Contact forces on a line: energy bounds for AAAABC with masses 2 : 4 : 3

Particles on a continuous line, at zero total momentum, have H = Σpᵢ²/2mᵢ − Σgᵢⱼ δ(xᵢ − xⱼ), with ħ = 1, masses m_A = 2, m_B = 4 and m_C = 3, and couplings g_AA = 1, g_AB = 4, g_AC = 1 and g_BC = 1. Like particles are bosons. Bound the bottom E of the spectrum of AAAABC, and test its stability.

Bounds given as decimals are rounded outwards (lower ones down, upper ones up), and decimal values of ε down. Percentages come from the printed numbers.

Pairs. If the kinetic energy is shared out as Σaᵢⱼpᵢⱼ², with pᵢⱼ conjugate to xᵢ − xⱼ, each attractive pair contributes at least −g²/4a. With μ the reduced mass, the naive a = 1/(10μ) drops the pairs' overall motion, and Hall and Post's a = (mᵢ + mⱼ)/(2μΣm) does not. Their optimized version also mixes spectators' momenta into each pᵢⱼ (particles are numbered alphabetically). Percentages are gaps to the best upper bound, relative to its size.
The attractive pairs AA, AB, AC and BC get a = (1/10, 3/40, 1/12, 7/120) and E ≥ 6 × (−5/2) + 4 × (−160/3) + 4 × (−3) − 30/7 = −5137/21 (205%), or a = (2/15, 3/20, 5/36, 49/360) and E ≥ 6 × (−15/8) + 4 × (−80/3) + 4 × (−9/5) − 90/49 ≥ −126.96 (58%). With p₁₂ = (p₁ − p₂)/2, p₁₅ = (p₁ − p₅)/2 − (3/11)(p₂ + p₃ + p₄) − (7/33)p₆, p₁₆ = (p₁ − p₆)/2 + (3/40)(p₂ + p₃ + p₄) + (13/120)p₅ and p₅₆ = (p₅ − p₆)/2 + (27/92)(p₁ + p₂ + p₃ + p₄), the shares can be a = (0.08011, 0.2579, 0.08787, 0.07609), rounded down, and E ≥ −95.43 (19%).

Orderings. Cut space into the orderings of the particles, and split each contact's g into shares y and y′ for the two orderings that meet there. In one ordering, give the particles numbers u that step up by y from left to right. Completing the squares |∂ᵢΨ + 2mᵢuᵢΨ|², with Σmu shifted to 0, absorbs those shares and leaves the energy ε = −2[Σmu² − (Σmu)²/Σm], so E ≥ min ε. One choice is y = g/2. Another is Barta's, 2mᵢuᵢ = −∂ᵢ ln ψ for ψ = exp(−Σκᵢⱼ|xᵢ − xⱼ|) with κ = μg, and then ε is ψ's local energy. Mirror images are counted together.
Here κ = 1 (AA), 16/3 (AB), 6/5 (AC) and 12/7 (BC).
ordering | ε for y = g/2 | 2mu from ψ | its ε
AAAABC | −1072/15 | −143/15, −113/15, −83/15, −53/15, 412/21, 228/35 | −102.88
AAAACB | −352/15 | −143/15, −113/15, −83/15, −53/15, 108/35, 484/21 | −115.68
AAABAC | −1933/15 | −143/15, −113/15, −83/15, 188/21, 107/15, 228/35 | −74.38
AAABCA | −973/15 | −143/15, −113/15, −83/15, 188/21, 144/35, 143/15 | −80.13
AAACAB | −185/3 | −143/15, −113/15, −83/15, 24/35, −17/15, 484/21 | −111.37
AAACBA | −613/15 | −143/15, −113/15, −83/15, 24/35, 260/21, 143/15 | −1817/21
AABAAC | −626/5 | −143/15, −113/15, −12/7, 77/15, 107/15, 228/35 | −63.66
AABACA | −1813/15 | −143/15, −113/15, −12/7, 77/15, 144/35, 143/15 | −69.41
AABCAA | −164/3 | −143/15, −113/15, −12/7, 12/7, 113/15, 143/15 | −74.68
AACAAB | −314/5 | −143/15, −113/15, −12/7, −47/15, −17/15, 484/21 | −7993/75
AACABA | −1477/15 | −143/15, −113/15, −12/7, −47/15, 260/21, 143/15 | −81.74
ABAAAC | −1573/15 | −143/15, −260/21, 47/15, 77/15, 107/15, 228/35 | −70.72
ABAACA | −506/5 | −143/15, −260/21, 47/15, 77/15, 144/35, 143/15 | −1147/15
ACAAAB | −973/15 | −143/15, −144/35, −77/15, −47/15, −17/15, 484/21 | −101.31
BAAAAC | −1018/15 | −484/21, 17/15, 47/15, 77/15, 107/15, 228/35 | −95.56
Halving is limited by AAABAC, where u = (0, 1/2, 1, 3, 5, 11/2) and E ≥ −2[717/4 − (83/2)²/15] = −1933/15 (61%). Barta's choice is limited by AAAACB, and gives E ≥ −115.68 (44%).

Best shares. Maximizing min ε, with y + y′ ≥ g at each contact, is a convex problem, whose solution is rounded here. The last column compares its multipliers with the orderings' probabilities in the best one-term trial state, each rounded so that they add up to 1.
ordering | y | ε | probability
AAAABC | 0.5, 0.5, 0.5, 2.714, −0.748 | −80.70 | 0.070 / 0.065
AAAACB | 0.5, 0.5, 0.5, 1.207, 1.748 | −80.72 | 0.028 / 0.024
AAABAC | 0.5, 0.5, 2.223, 1.286, −0.683 | −80.72 | 0.098 / 0.109
AAABCA | 0.5, 0.5, 2.35, −0.16, 1.683 | −80.74 | 0.083 / 0.085
AAACAB | 0.5, 0.5, 1.208, −0.207, 2.547 | −80.76 | 0.033 / 0.027
AAACBA | 0.5, 0.5, 1.344, 1.16, 1.453 | −80.69 | 0.059 / 0.058
AABAAC | 0.5, 1.757, 1.777, 0.5, −0.524 | −80.74 | 0.105 / 0.120
AABACA | 0.5, 1.844, 1.65, −0.515, 1.524 | −80.71 | 0.091 / 0.093
AABCAA | 0.5, 1.919, 0.5, 1.515, 0.5 | −80.71 | 0.080 / 0.082
AACAAB | 0.5, 1.242, −0.208, 0.5, 2.585 | −80.70 | 0.037 / 0.030
AACABA | 0.5, 1.364, −0.344, 2.081, 1.415 | −80.72 | 0.068 / 0.064
ABAAAC | 1.302, 2.243, 0.5, 0.5, −0.403 | −80.72 | 0.085 / 0.093
ABAACA | 1.365, 2.156, 0.5, −0.364, 1.403 | −80.70 | 0.076 / 0.072
ACAAAB | 1.298, −0.242, 0.5, 0.5, 2.635 | −80.73 | 0.041 / 0.034
BAAAAC | 2.698, 0.5, 0.5, 0.5, −0.298 | −80.72 | 0.046 / 0.044
So E ≥ −80.76, and with six decimals in y, E ≥ −80.72 (0.67%, 0.1 s).

Upper bounds. The state exp(−Σ c × gap between neighbours) is continuous if each rate c depends only on the two groups that the gap separates, and an ordering then has weight Π1/c, as does its mirror image.
Barta's ψ has c = 143/15 (A|AAABC), 484/21 (B|AAAAC), 228/35 (C|AAAAB), 256/15 (AA|AABC), 767/35 (AB|AAAC), 1433/105 (AC|AAAB), 392/15 (BC|AAAA), 113/5 (AAA|ABC) and 1972/105 (AAB|AAC), and the weighted mean of its unrounded ε gives E ≤ −79.45. Rates (9.9, 21, 7.7, 17, 22, 15, 25, 22, 20) give −79.91, and a sum of six such terms gives −80.18 (11 s).

Result. The same method bounds the fragments, whose energies are the break-up thresholds. For the whole cluster, −80.72 ≤ E ≤ −80.18. The thresholds obey E(AAAAB) ≥ −66.97, E(AAABC) ≥ −53.22, E(AAAB) + E(AC) ≥ −44.30 and E(AABC) + E(AA) ≥ −31.51, and the rest are no lower than the last, so AAAABC is stable by at least 13.